7 repelling beads joined by 11 springs

Classical beads a to g move in three dimensions. Each of the springs ab, ae, bc, bd, be, bf, cd, ce, de, dg, ef has the energy r²/2, and each of the 21 pairs of beads adds 1/r, r being their distance. Springs can cross. Enclose the lowest energy E₀.

Bounds are rounded outwards (lower ones down, upper ones up), the best c down, and energies in other dimensions up. Unless stated otherwise, gaps come from the printed bounds.

For any w > 0, 1/r ≥ m(w) − wr²/2 with m = (3/2)w^(1/3), and equality at w = 1/r³. Giving each pair a weight w leaves Σ m(w) plus a quadratic form in the positions, with the matrix Ω = L − L(w), where L is the springs' graph Laplacian and L(w) that of the weights. So Ω ⪰ 0 proves E₀ ≥ Σ m(w).

Equal weights. The degrees are 2, 5, 3, 4, 5, 2, 1, and det(λ − L) = λ(λ − 2)(λ − 6)(λ⁴ − 14λ³ + 65λ² − 112λ + 56). Its lowest nonzero root, 0.8395, must cover the eigenvalue 7w of L(w), so w = 0.1199 (rounded down) and E₀ ≥ 15.53.

Paths. There are 11, 8, 2 pairs at graph distances D = 1, 2, 3. Try w = c/D³. By Cauchy–Schwarz a pair's r² is at most D times the sum of r² along a shortest path, so it loads each spring there by c/D², shared equally among such paths. The loads, divided by c, are
dg: 1 + 3/4 + 2/9 = 1.9722
bd de: 1 + 2/4 + 1/9 = 1.6111
ab ae bf ef: 1 + (3/2)/4 + (1/2)/9 = 1.4306
bc cd ce: 1 + 1/4 = 1.25
be: 1
Loads up to 1 keep Ω ⪰ 0, so c ≈ 0.5070. The unrounded c gives m ≈ 1.1961, 0.5981, 0.3987 and E₀ ≥ 18.73. Testing Ω directly allows c = 0.6091, for 19.92.

Free weights. E is convex in the Gram matrix of the beads, so its minimum in 6 dimensions is easy to find, and its unrounded distances give the best w, here rounded down.
pairs | D | r | w | m | r in 3D
ab ae bf ef | 1 | 1.173 | 0.62 | 1.2791 | 1.17–1.18
bc ce | 1 | 1.091 | 0.769 | 1.3743 | 1.09
bd de | 1 | 1.232 | 0.534 | 1.2169 | 1.24
be | 1 | 0.839 | 1.69 | 1.7867 | 0.84
cd | 1 | 1.031 | 0.912 | 1.4546 | 1.00
dg | 1 | 1.298 | 0.457 | 1.1554 | 1.30
ac cf | 2 | 1.850 | 0.157 | 0.8092 | 1.65–2.09
ad df | 2 | 2.023 | 0.12 | 0.7399 | 1.88–2.23
af | 2 | 1.643 | 0.225 | 0.9123 | 1.57
bg eg | 2 | 2.480 | 0.0655 | 0.6047 | 2.50
cg | 2 | 2.170 | 0.0979 | 0.6913 | 2.13
ag fg | 3 | 3.207 | 0.0303 | 0.4676 | 2.96–3.53
Ω has the diagonal 0.228, 0.702, 0.138, 1.323, 0.702, 0.228, 0.254, and exact elimination finds only the positive pivots 0.228, 0.07, 0.02, 0.06, 0.005, 0.0008. So E₀ ≥ 21.541. Weights of 14 digits (<0.01 s) give 21.553, and with the best of 150 descents in 3D,
21.553 ≤ E₀ ≤ 21.599.

Relative to the upper bound, the gap is 28% with equal weights, 13% with paths, 7.8% with the best c and 0.21% with free weights. The relaxed optimum spans 4 dimensions (numerically), with Σx² = 7.34, 1.35, 0.916, 0.352 along its principal axes. The trial has Σx² = 7.81, 1.94, 0.350. Of the gap, from unrounded values, 1.0% is the quadratic form Ω, and the tangents lose 99.0%, led by the rows of ac (50.3%), ad (25.1%) and ag (15.9%). The best energies found in 1D (24.546) and in 2D (21.938) obey the same bound.